A quantum dot of six unit cubes in two layers

Layer 1:
· A ·
B C D
· E ·

Layer 2:
· · ·
F · ·
· · ·

Layers are stacked along z, with x to the right and y up the page. Bound the lowest eigenvalue λ of the continuum −∇² in the union of A to F, with ψ = 0 on its surface. Which shared faces matter most to the lower bound?

Bounds are rounded outwards (lower ones down, upper ones up). Gaps and losses come from the printed bounds.

Enlarging the dot lowers λ, so the enclosing 3×3×2 box gives λ ≥ π²(1/9 + 1/9 + 1/4) ≥ 4.660. The ball of the same volume 6, with a radius just under 1.1273, lies lower too (Faber–Krahn), so λ ≥ π²/1.1273² ≥ 7.766. Along a wall-to-wall chord of length ℓ, the kinetic energy is at least π²/ℓ² per unit probability. Summed over the axis-parallel chords through a point, 1/ℓ² is 1/9 + 1/9 + 1 = 11/9 in C; 1/9 + 1/4 + 1 = 49/36 in B; 1/9 + 1 + 1 = 19/9 in A, D and E; 1/4 + 1 + 1 = 9/4 in F. So λ ≥ 11π²/9 ≥ 12.06.

A plane section, which costs at least its own lowest level (certified separately), can replace two of the chords. Each cube then pays for its section and for the chord normal to it.

normal | sections and their lower bounds | a cheapest cube | λ ≥
x | ACE 10.96; BF 12.33; D 19.73 | C: 10.96 + π²/9 | 12.05
y | BCDF 9.35; A, E 19.73 | C: 9.35 + π²/9 | 10.44
z | ABCDE 6.55; F 19.73 | B: 6.55 + π²/4 | 9.01

The inscribed 1×3×1 box ACE gives λ ≤ 19π²/9 ≤ 20.84. A better trial state mixes the normalized ground states of three boxes, each extended by zero: u₁ on ACE (1×3×1, level 20.84), u₂ on BCD (3×1×1, level 20.84) and u₃ on BF (1×1×2, level 22.21). Where they overlap, (∫uᵢuⱼ, ∫∇uᵢ·∇uⱼ) is (0.512, 6.19) for u₁u₂; (0.214, 2.89) for u₂u₃. These are rounded to the safe side, and ψ = 5u₁ + 5u₂ + u₃ has ∫ψ² ≥ 78.74 and ∫|∇ψ|² ≤ 1402.61, so λ ≤ 17.82.

Hersch's method gives each shared face its own number p, and adds p∫ψ² over that face to the energy on one side and −p∫ψ² on the other, which changes nothing in total. Each cube then separates into intervals with these Robin coefficients at their ends (∞ at walls), and λ is at least the lowest cube's level. The table gives each interval's two coefficients and its ground state, with rounded constants and coordinates measured within the cube, and adds up the exact levels, each rounded down.

cube | x ends: ground state | y | z | level ≥
A | (∞, ∞): sin(πx) | (−2.1, ∞): sinh(2.03(1−y)) | (∞, ∞): sin(πz) | 9.86 − 4.12 + 9.86 = 15.60
B | (∞, −1): x | (∞, ∞): sin(πy) | (∞, 2.1): sin(2.31z) | 9.86 + 5.33 = 15.19
C | (1, 2.1): cos(1.52x − 0.58) | (2.1, 2.1): cos(1.75y − 0.88) | (∞, ∞): sin(πz) | 2.32 + 3.06 + 9.86 = 15.24
D | (−2.1, ∞): sinh(2.03(1−x)) | (∞, ∞): sin(πy) | (∞, ∞): sin(πz) | −4.12 + 9.86 + 9.86 = 15.60
E | (∞, ∞): sin(πx) | (∞, −2.1): sinh(2.03y) | (∞, ∞): sin(πz) | 9.86 − 4.12 + 9.86 = 15.60
F | (∞, ∞): sin(πx) | (∞, ∞): sin(πy) | (−2.1, ∞): sinh(2.03(1−z)) | 9.86 + 9.86 − 4.12 = 15.60

Hence λ ≥ 15.19, set by B, which beats the planes' 12.05. Subdividing tightens this. Each row below uses the optimal p on its grid for the lower bound, and Rayleigh–Ritz with piecewise triquadratic functions for the upper one. Graded parts grow as 1:3:5 from both ends.

parts per side | numbers p | functions | lower | upper | gap/upper | time
1 | 5 | 11 | 15.33 | 16.62 | 7.8% | 20 ms
2 equal | 92 | 207 | 15.43 | 16.46 | 6.3% | 40 ms
4 equal | 944 | 2303 | 15.81 | 16.30 | 3.0% | 0.2 s
4 graded | 944 | 2303 | 15.95 | 16.28 | 2.0% | 0.2 s
6 graded | 3420 | 8591 | 16.08 | 16.25 | 1.0% | 1.2 s

The undivided cubes give 15.33 with optimal p. Here one face at a time is held at p = 0, a plain Neumann cut, and the others are re-optimized.

face | size of its best p | λ ≥ | loss
A–C or C–E | 2.16 | 13.98 | 1.35
C–D | 2.16 | 14.17 | 1.16
B–C | 0.98 | 14.45 | 0.88
B–F | 2.16 | 14.57 | 0.76